Frustrating spins 3/2 on a 7-site fragment of the kagome lattice

All 7 sites have spin s = 3/2. H = Σ J Sᵢ·Sⱼ over 8 bonds:
J = 1 on 1–3, 2–3, 3–5, 3–6, 4–5, 6–7
J = x on 1–2, 5–6
As x rises from 0, bound the first point x* at which the ground state's total spin changes.

Bounds are rounded outwards (lower ones down, upper ones up), and the intercepts and slopes of the states' lines are rounded up. Percentages come from the printed bounds.

Write H = A + xB. For x ≤ 0, Lieb–Mattis applies to the sublattices {1,2,5,6} and {3,4,7}, of spins 4×3/2 = 6 and 3×3/2 = 9/2, so S = 3/2. Let E be the lowest energy with S = 3/2, and F that of the other 10 sectors. Certified diagonalization (0.1 s) gives, at x = 0:
S | multiplets | energy ≥ | slope ⟨B⟩ ≤
1/2 | 210 | −15.224 | 0.931
3/2 | 364 | −16.655 | 3.928
5/2 | 426 | −16.023 | 4.030
7/2 | 400 | −15.080 | 4.062
9/2 | 315 | −13.680 | 4.228
The 6 sectors left out have energy ≥ −11.832.

Split B into solvable pieces:
  S₁·S₂ ≥ −(3/2)×(3/2 + 1) = −3.75
  S₅·S₆ ≥ −(3/2)×(3/2 + 1) = −3.75
So B ≥ −3.75 − 3.75 = −7.5. By Weyl, F ≥ −16.023 − 7.5x while E's state at x = 0 gives E ≤ −16.654 + 3.928x, so x* ≥ 0.631/11.428 ≥ 0.0552.

E and F are concave, so they lie above their chords and below their states' lines ⟨A⟩ + x⟨B⟩. The spin holds while one of E's lines is under F's chords, and has changed once one of F's lines is under E's chords. A coarse scan first finds the spin changed at x = 0.5, so start there.
x = 0.5: E ≥ −14.88 with line −16.364 + 2.971x, and F ≥ −14.945 (S = 1/2) with line −14.94 − 0.007x.
  −16.364 + 2.971x minus F's chord is −0.341 at 0 and 0.0665 at 0.5, so x* ≥ 0.5×0.341/0.4075 ≥ 0.418.
  −14.94 − 0.007x minus E's chord is 1.715 at 0 and −0.0635 at 0.5, so x* ≤ 0.5×1.715/1.7785 ≤ 0.483.
x = 0.45: E ≥ −15.032 with line −16.44 + 3.13x, and F ≥ −14.949 (S = 1/2) with line −15.014 + 0.148x.
  [0, 0.45] is safe: at worst, at 0.45, −15.031 < −14.949.
  −16.44 + 3.13x minus F's chord is −0.0825 at 0.45 and 0.07 at 0.5, so x* ≥ 0.45 + 0.05×0.0825/0.1525 ≥ 0.4770.
  −14.94 − 0.007x minus E's chord is 0.08885 at 0.45 and −0.0635 at 0.5, so x* ≤ 0.45 + 0.05×0.08885/0.15235 ≤ 0.4792.
x = 0.48: E ≥ −14.9395 with line −16.3968 + 3.0363x, and F ≥ −14.945 (S = 1/2) with line −14.9721 + 0.0566x.
  −16.3968 + 3.0363x minus F's chord is −0.081465 at 0.45 and 0.005624 at 0.48, so x* ≥ 0.45 + 0.03×0.081465/0.087089 ≥ 0.4780.
  −14.9721 + 0.0566x minus E's chord is 0.08537 at 0.45 and −0.005432 at 0.48, so x* ≤ 0.45 + 0.03×0.08537/0.090802 ≤ 0.4783.

So 0.4780 ≤ x* ≤ 0.4783. The width is 0.063% of the lower end, and Weyl's bound reached 12% of that end. To first order in x, S = 1/2 would cross at (−15.224 + 16.655)/(3.928 − 0.931) ≈ 0.477. Classical spins start to cant near 0.500. Further diagonalization finds a ground state with S = 1/2 at x = 0.48, 0.5, 1, 1.5 and 2; S = 3/2 at x = 3, 5 and 10.